Anharmonic zero-point energy of CuH₂⁻

In dimensionless normal coordinates q ∈ ℝ⁴, without rotational and Coriolis terms, model CuH₂⁻ by H = Σωᵢ(pᵢ² + qᵢ²)/2 + V₃ + V₄ + 0.6Σqᵢ⁶, with pᵢ = −i∂ᵢ. In cm⁻¹, ω₁ = 1639 (Cu–H stretch), ω₂ = 1494 (Cu–H stretch), ω₃ = 622 (bend) and ω₄ = 622 (bend), and

V₃ = −133q₁³ − 391q₁q₂² + 87(q₁q₃² + q₁q₄²),
V₄ = 14q₁⁴ + 86q₁²q₂² − 39(q₁²q₃² + q₁²q₄²) + 17q₂⁴ − 41(q₂²q₃² + q₂²q₄²) + 0.42(q₃⁴ + q₄⁴) + 0.84q₃²q₄².

These are the leading terms, rounded, of a fit to B3LYP/def2-TZVPPD gradients, and the sextic wall is added by hand. Bound the lowest eigenvalue E. All claims are about this model, not about experiment.

Bounds, including any figure marked "at least", are rounded outwards (lower ones down, upper ones up), and the threshold for t is rounded up. Widths and percentages come from the printed numbers.

The wall is needed. Without it, the potential along q = t(1, 0, 1, 0) is 1130.5t² − 46t³ − 24.58t⁴, negative beyond t = 5.92, so a wave packet moved out there has arbitrarily low energy.

The harmonic ground state has energy 2188.5, plus ¾(14 + 17 + 0.84) + ¼(86 − 78 − 82 + 0.84) = 5.59 from V₄ and 4.5 from the wall. So E ≤ 2198.59. At second order, V₃'s mean slopes lower this by 308²/3278 = 28.94, and its three-quantum states by 12.27 (8.26 from q₁q₂²). The result, 2157.38, is no bound.

For polynomials Wᵢ(q), ‖(∂ᵢ + Wᵢ)ψ‖² ≥ 0 says that pᵢ² ≥ ∂ᵢWᵢ − Wᵢ². So E ≥ L if the potential plus Σωᵢ(∂ᵢWᵢ − Wᵢ²)/2 − L is a sum of squares. A semidefinite program finds W and Gram matrices of sizes 10, 6, 6, 2, 6, 2, 2 and 1, which are then made exact and checked. The slack is the distance from L to the best upper bound, 2159.77, relative to the 38.8 by which the harmonic state lies above that.

terms in Wᵢ | coefficients | L | slack | time
linear | 5 | 1206.9 | 2460% | 100 ms
linear, and qᵢ², qᵢ³ | 10 | 1890.5 | 694% | 100 ms
any quadratic (without qᵢ³) | 12 | 1734.5 | 1100% | 100 ms
cubic in qᵢ and one other mode | 28 | 2148.6 | 29% | 100 ms
any cubic | 28 | 2148.6 | 29% | 200 ms

Ritz's method gives E ≤ 2170.24 with up to 2 quanta (15 states), 2159.94 with up to 4 quanta (70 states), 2159.78 with up to 6 quanta (210 states) and 2159.77 with up to 14 quanta (3060 states).

The last certificate's largest terms are

W₁ ≈ 0.992q₁ − 0.129 − 0.08q₂² − 0.079q₁² + 0.025q₃²
W₂ ≈ 0.995q₂ − 0.164q₁q₂ − 0.014q₂q₃² − 0.014q₂q₄² + 0.009q₁²q₂
W₃ ≈ 0.976q₃ + 0.072q₁q₃ − 0.03q₂²q₃ − 0.028q₁²q₃ + 0.002q₃³
W₄ ≈ 0.976q₄ + 0.072q₁q₄ − 0.03q₂²q₄ − 0.028q₁²q₄ + 0.002q₄³

To first order, −391q₁q₂² calls for 2·(−391)/4627 = −0.17 as the coefficient of q₁q₂ in W₂; the optimum has −0.16. The dual program is a relaxation: it minimizes the energy over moments of q that obey just these inequalities. The next table gives the fall in L when one Wᵢ alone is kept linear, and uncertified moments for linear W / cubic W / the best Ritz state.

mode | loss | ⟨q⟩ | ⟨q²⟩ | ⟨q⁴⟩
1 (1639) | 110 | 0.109 / 0.189 / 0.182 | 0.745 / 0.563 / 0.550 | 10.41 / 0.80 / 0.93
2 (1494) | 160 | 0 | 1.024 / 0.525 / 0.515 | 20.12 / 0.66 / 0.80
3 (622) | 1.3 | 0 | 1.066 / 0.522 / 0.518 | 21.80 / 0.83 / 0.80
4 (622) | 1.3 | 0 | 1.066 / 0.522 / 0.518 | 21.80 / 0.83 / 0.80

Of the first row's slack, the second row (one-mode terms) removes 72%, and the fourth (those and pairs of modes) 98.8%. For this model of CuH₂⁻, 2148.6 ≤ E ≤ 2159.77, a width of 0.52% of E. The harmonic value 2188.5 is too high by at least 28, and the second-order one is not excluded. With the wall raised from 0.6, the same methods give [2158, 2170] (width 12) at 1.8 and [2181, 2201] (width 20) at 6.

Gaps and ratios use the printed bounds unless stated. Intermediate decimals and uncertified values are each rounded from full precision. The final lower bound is the row 'any cubic', and needs its whole certificate, not just the terms printed.